Weighted cluster bounds for the attractive Hubbard model on a two-dimensional net with triangles, 8-rings and five sites per cell at n = 17/10

Spin-½ electrons move on an infinite two-dimensional lattice with sites A, B, C, D and E in each cell. Each cell's bonds, with the far end's cell offset in brackets, are of four types:
  α: A–B, A–B(0,1)
  β: B–C, E–B(1,1)
  γ: B–D, D–B(1,1)
  δ: C–D, D–E
Coordination numbers are 2 for A, C and E, 6 for B, and 4 for D.

  H = −Σ_bonds t T_ij + Σ_sites U d_i,

with T_ij = Σ_σ (c†_iσ c_jσ + h.c.), n_i = n_i↑ + n_i↓ and d_i = n_i↑ n_i↓. Here t = 1 and U = −4. There are n = 17/10 electrons per site, or 17/2 per cell, and e is the ground-state energy per site. How well do clusters of 2 to 8 sites, and stars, bound e from below?

Bounds are rounded outwards (lower ones down, upper ones up), and levels are rounded down unless marked “about”; a tiny safety margin can shift even round values. Unless stated otherwise, gaps and percentages come from the printed numbers.

Single bonds. Sharing each site's terms equally among its bonds writes H − μ Σ n_i, with μ = 0.6, as a sum of two-site operators h.
  α, 2 per cell (1 = A, 2 = B): h = −T_12 − 2 d_1 − (2/3) d_2 − 0.3 n_1 − 0.1 n_2. With N = 0 to 4 electrons the lowest levels are 0, −0.2 − 0.1√101 ≥ −1.2050, −3.4693, −29/15 − (1/30)√1429 ≥ −3.1935 and −52/15.
  β, 2 per cell (1 = B, 2 = C): h = −T_12 − (2/3) d_1 − 2 d_2 − 0.1 n_1 − 0.3 n_2. The levels are 0, −0.2 − 0.1√101 ≥ −1.2050, −3.4693, −29/15 − (1/30)√1429 ≥ −3.1935 and −52/15.
  γ, 2 per cell (1 = B, 2 = D): h = −T_12 − (2/3) d_1 − d_2 − 0.1 n_1 − 0.15 n_2. The levels are 0, −0.125 − 0.025√1601 ≥ −1.1254, −2.7269, −2.2266 and −13/6.
  δ, 2 per cell (1 = C, 2 = D): h = −T_12 − 2 d_1 − d_2 − 0.3 n_1 − 0.15 n_2. The levels are 0, −0.225 − 0.025√1609 ≥ −1.2279, −3.5213, −2.175 − 0.025√2129 ≥ −3.3286 and −3.9.
A cell has ⟨Σ n_i⟩ = 8.5, so e ≥ [2 × (−3.4693) + 2 × (−3.4693) + 2 × (−2.7269) + 2 × (−3.9) + 0.6 × 8.5]/5 = −4.4062.

Stars. Give each site its own terms, with μ = −1.2, and half of each of its bonds. Its neighbours then enter through a single orbital 2, with hopping ½√(Σt²).
  A: Σt² = 2 × 1², so h = −√0.5 T_12 − 4 d_1 + 1.2 n_1, with lowest level −1.9748 at N = 2.
  B: Σt² = 6 × 1², so h = −√1.5 T_12 − 4 d_1 + 1.2 n_1, with lowest level −2.6844 at N = 2.
  C and E: Σt² = 2 × 1², so h = −√0.5 T_12 − 4 d_1 + 1.2 n_1, with lowest level −1.9748 at N = 2.
  D: Σt² = 4 × 1², so h = −T_12 − 4 d_1 + 1.2 n_1, with lowest level −2.3435 at N = 2.
So e ≥ [−1.9748 − 2.6844 + 2 × (−1.9748) − 2.3435 − 1.2 × 8.5]/5 ≥ −4.2305.

Upper bounds come from trial states. Uncorrelated sites, filled at random so as to minimize just the on-site terms, have energy −3.4. A BCS state (on-site pair amplitudes up to 0.35) gives e ≤ −3.7611. Separate strips holding 15/16 of the bonds, in matrix-product states of bond dimension 50, give e ≤ −3.7567. A gap is the distance from a lower bound to −3.7611, relative to the energy −3.4 + 3.7611 = 0.3611 gained over the uncorrelated sites.

Anderson's clusters. Averaging a ground state over the lattice's symmetries keeps its energy and gives equivalent terms equal means. The equivalent sites are C ~ E. So if a cluster operator h has the same total coefficient, for each type of term, as one cell of H − μ Σ n_i, then 5e − 8.5μ = ⟨h⟩, which is at least the lowest level λ of h over all sectors of particle number and Sᶻ. Each bound has its own best μ, and a cluster's means refer to a mixture of the lowest states of h with the right density. Several clusters (I, II, …) may share h, and then their λ add. In equal sharing, each of them counts once for every symmetric copy that it has per cell. The table gives the lower bound on e when each total is shared equally, and when the shares are optimized. Sites are named by position, so B10 is site B of cell (1,0).
row | sites | shape | bonds | largest sector | equal weights | optimized | gap | seconds
(a) | B00 C00 D00; A00 B00 C00 | triangle; path | 1β 1γ 1δ; 1α 1β | 9 | −4.1487 | −4.0159 | 71% | 0.1
(b) | B00 C00 D00; A00 B00 B01 | triangle; path | 1β 1γ 1δ; 2α | 9 | −4.0179 | −3.9696 | 58% | 0.1
(c) | A00 B00 C00 D00 | triangle, one dangling site | 1α 1β 1γ 1δ | 36 | −3.9687 | −3.9687 | 57% | <0.1
(d) | D00 E00 A10 B11 C11 | triangle, two dangling sites | 1α 2β 1γ 1δ | 100 | −3.9896 | −3.9661 | 57% | 0.1
(e) | A00 B00 C00 D00 B01 | triangle, two dangling sites | 2α 1β 1γ 1δ | 100 | −4.0554 | −3.9045 | 40% | 0.2
(f) | D00 E00 A10 B11 C11 D11 | two triangles, one dangling site | 1α 2β 2γ 2δ | 400 | −3.9401 | −3.9401 | 50% | 0.2
(g) | A00 B00 C00 D00 E00 B11 | two triangles, one dangling site | 1α 2β 2γ 2δ | 400 | −4.0659 | −3.9259 | 46% | 0.4
(h) | D00 E00 A10 A11 B11 C11 D11 | two triangles, two dangling sites | 2α 2β 2γ 2δ | 1225 | −3.9067 | −3.9067 | 40% | 0.5
(i) | D00 E00 A10 B10 A11 B11 C11 D11 | two triangles, three dangling sites | 3α 2β 2γ 2δ | 4900 | −3.9834 | −3.8453 | 23% | 8
With equal weights (d), (e), (g) and (i) each lose to some smaller cluster. Optimized, (e) with 5 sites beats every equal-weight row.

Number the sites as listed, from 1. Row (a) has bonds β 12, γ 13, δ 23 in I and α 12, β 23 in II. Its optimized weights, at μ = 0.05, round to
  h on I = −1.91 T_12 − 2 T_13 − 2 T_23 − 1.34 d_1 − 8.33 d_2 − 4 d_3 − 0.45 n_1 + 0.24 n_2 − 0.05 n_3.
  h on II = −2 T_12 − 0.09 T_23 − 4 d_1 − 2.66 d_2 + 0.33 d_3 − 0.05 n_1 + 0.4 n_2 − 0.34 n_3.
With 0, 1, 2, … electrons the lowest levels are about 0.00, −4.04, −10.69, −11.46, −14.199, −13.64, −14.190 on I; 0.00, −1.84, −5.95, −6.290, −6.308, −6.306, −6.310 on II. The proved minima give e ≥ [−14.1995 − 6.3101 + 0.05 × 8.5]/5 ≥ −4.0170. A separate certificate, not shown, has less rounded coefficients, and its own minima over all particle numbers give −4.0159.

Row (b) has bonds β 12, γ 13, δ 23 in I and α 12 13 in II. Its optimized weights, at μ = −0.12, round to
  h on I = −2 T_12 − 2 T_13 − 2 T_23 − 1.4 d_1 − 8 d_2 − 4 d_3 − 0.51 n_1 + 0.24 n_2 + 0.12 n_3.
  h on II = −2(T_12 + T_13)/2 − 4 d_1 − 2.6(d_2 + d_3)/2 + 0.12 n_1 + 0.63(n_2 + n_3)/2.
The levels are about 0.00, −4.07, −10.59, −11.18, −13.691, −13.11, −13.700 on I; 0.00, −1.20, −4.70, −4.48, −5.133, −4.69, −5.100 on II. The proved minima give e ≥ [−13.7001 − 5.1331 − 0.12 × 8.5]/5 ≥ −3.9707. A separate certificate with less rounded coefficients gives −3.9696.

Row (d) has bonds α 34, β 24 45, γ 14, δ 12. Its optimized weights, at μ = −0.11, round to
  h = −2 T_34 − 1.89 T_24 − 0.11 T_45 − 2 T_14 − 2 T_12 − 4 d_3 − 4 d_4 − 8.34 d_2 + 0.34 d_5 − 4 d_1 + 0.11 n_3 + 0.11 n_4 + 0.57 n_2 − 0.35 n_5 + 0.11 n_1.
The levels are about 0.00, −4.05, −10.44, −11.99, −15.74, −16.11, −18.52, −18.875, −18.893, −18.897, −18.900. The proved minimum gives e ≥ [−18.9001 − 0.11 × 8.5]/5 ≥ −3.9671. A separate certificate with less rounded coefficients gives −3.9661.

Row (e) has bonds α 12 15, β 23, γ 24, δ 34. In its certificate, at μ = −0.57, h is the sum over rows of the coefficient times the average of the operators.
operators | equal share | mean at equal shares (uncertified) | optimized coefficient, rounded
T_ij on α bonds, total −2:
  T_12 | 1/2 | 0.74 | −1.23
  T_15 | 1/2 | 0.08 | −0.77
d_i on B, total −4:
  d_2 | 1/2 | 0.16 | −4.11
  d_5 | 1/2 | 0.98 | 0.11
n_i on B, total 0.57:
  n_2 | 1/2 | 0.63 | 0.73
  n_5 | 1/2 | 1.98 | −0.16
The terms that leave no choice add −2 T_23 − 2 T_24 − 2 T_34 − 4 d_1 − 8 d_3 − 4 d_4 + 0.57 n_1 + 1.14 n_3 + 0.57 n_4.
The levels are about 0.00, −3.34, −9.15, −10.03, −12.82, −12.94, −14.684, −14.678, −14.676, −14.45, −14.30. The proved minimum gives e ≥ [−14.6836 − 0.57 × 8.5]/5 ≥ −3.9058. A separate certificate with less rounded coefficients gives −3.9045. Equal weights let ⟨n_5⟩ exceed ⟨n_2⟩ by 1.35, and the optimum brings both to about 1.14.

Reweighting (e) gains 0.1509, or 51% of its gap at equal weights. By the unrounded bounds of separate runs, reweighting only d_i gives 92% of that gain, only n_i gives 83% and only T_ij gives 23%. Reweighting all but d_i gives 83%, all but n_i gives 94% and all but T_ij gives 97%.

The gap 0.1434 of (e) splits among the terms of H by the difference of their uncertified means:
term | coefficient per site | mean in the bound | in the best trial state | part of the gap
T_ij on α bonds | −0.4 | 0.742 | 0.583 | 0.064
T_ij on β bonds | −0.4 | 0.200 | 0.395 | −0.078
T_ij on γ bonds | −0.4 | 0.943 | 0.512 | 0.172
T_ij on δ bonds | −0.4 | −0.068 | −0.029 | −0.016
d_i on A | −0.8 | 0.794 | 0.852 | −0.046
d_i on B | −0.8 | 0.454 | 0.350 | 0.083
d_i on C and E | −1.6 | 0.984 | 0.952 | 0.051
d_i on D | −0.8 | 0.757 | 0.866 | −0.087

Result: −3.8453 ≤ e ≤ −3.7611, a gap of 23%. The lower bound comes from row (i), by a separate certificate that is not shown.